Delsarte–Yudin and Cohn–Woo three-point bounds for 7 axes on ℝP⁴ with the Gaussian core exp(−3r²)

N = 7 undirected axes in ℝ⁵ act as classical particles. Two at an angle θ have the distance r = sin θ. The energy E sums exp(−3r²) over all 21 pairs, and E₀ is its minimum.

Bounds are rounded outwards (lower ones down, upper ones up). The percentages that pairs and triples leave or close come from the printed bounds.

With t = cos²θ, a pair has f(t) = exp(3t − 3). The zonal polynomials of ℝP⁴ are P₁ = (5t − 1)/4, P₂ = (21t² − 14t + 1)/8, P₃ = (429t³ − 495t² + 135t − 5)/64, P₄ = (2431t⁴ − 4004t³ + 2002t² − 308t + 7)/128, … By the addition theorem, each structure factor S_k = 1 + (2/7) Σ_pairs P_k(t) is a sum of squares. For h = Σ c_k P_k,
E = 24.5 c₀ − 3.5 h(1) + Σ_pairs (f − h) + 3.5 Σ_(k≥1) c_k S_k,
so E₀ ≥ 24.5 c₀ − 3.5 h(1) if h ≤ f and c₁, c₂, … ≥ 0.

Where should h touch f? The uniform moments are ⟨t^j⟩ = 1/5, 3/35, … If S₁ to S_m vanished, a particle's 6 partners would have Σ t^j = 7⟨t^j⟩ − 1 = 2/5, −2/5, … up to j = m. Rule m, the Gauss or Radau quadrature for these sums, puts w partners at each root t of a polynomial. As f's derivatives are nonnegative, its Hermite interpolant there is an h ≤ f. Each has c_k ≥ 0, and proves E₀ ≥ 3.5 Σ w f. The last column is the rule's own 1 + Σ w P_(m+1)(t), which no real configuration can make negative. All entries are calculated from the unrounded t and w.
m | polynomial | t (w) | f(t) | lower bound | S_(m+1)
1 | 15t − 1 | 1/15 (6) | 0.06081 | 1.2770 | 1.1
At m = 2, the rule has a root outside (0, 1). Rule 1 has S₃ = 1.2, S₄ = 0.73, S₅ = 1.3, S₆ = 0.81, S₇ = 1.1, and nothing negative up to k = 12, so by duality those degrees add nothing.

The tangent at t = 0.05 is, to 5 decimals,
h = 0.05784 + 0.17353(t − 0.05)
= 0.04917 + 0.17353t
= 0.08387 + 0.13883 P₁.
Here f − h = (t − 0.05)² f⁽²⁾(ξ)/2 ≥ 0, h(1) = 0.2227 and E₀ ≥ 1.275.

Rule 1 needs equiangular axes with Σ_z (x·z)(z·y) = (7/5) x·y. Among the 5 triangles on a pair, positive minus negative products of cosines would number (−3/5)/√t = −2.3238, so 1.3381 would be positive, which isn't an integer. About one particle, each of its partners would see others at azimuthal cosines 0.205 (×1.338), −0.348 (×3.662), so (from the unrounded values) their structure factors on S³ would start 0, 0, 1.71, 0.98, 0.66, 1.42.

For three distinct particles x, y, z let u = x·y, v = x·z, p = y·z − uv and q = (1 − u²)(1 − v²). The zonal polynomials of the azimuths about x become Q₀ = 1, Q₁ = p, Q₂ = (4p² − q)/3, Q₃ = 2p³ − pq, Q₄ = (16p⁴ − 12p²q + q²)/5, Q₅ = (16p⁵ − 16p³q + 3pq²)/3, … Averaged over triples, for i, j of the parity of k, M_k[i, j] = 5⟨u^i v^j Q_k⟩ + ⟨u^(i+j) (1 − u²)^k⟩ is positive semidefinite, by the same addition theorem, and the Gram determinant requires q ≥ p². A semidefinite program adds this up to total degree D, and interval arithmetic verifies its bound (D = 20 lost precision and is left out).
D | moments | nearest shells t (w) with w > 0.06, uncertified | lower bound | seconds
8 | 14 | 0.07 (6) | no gain | 0.3
12 | 33 | 0.07 (6) | no gain | 0.4
16 | 63 | 0.07 (6) | no gain | 1.0

The best of 1000 numerical descents has, numerically, 3 kinds of site (4 + 2 + 1). Its pairs lie at t = 0 (×2), 0.017 (×4), 0.071 (×8), 0.095 (×4), 0.129 (×2), 0.137 (×1), where f = 0.04979, 0.05241, 0.06162, 0.06620, 0.07322, 0.07512 (at the unrounded t). Its verified energy gives 1.2770 ≤ E₀ ≤ 1.2886. Random positions average 2.475, so the correlation energy (the amount that the upper bound saves) is 1.186. Pairs alone leave 0.98% of the correlation energy. Triples close 0% of that at D = 8, 0% at D = 12 and 0% at D = 16, leaving 0.98%.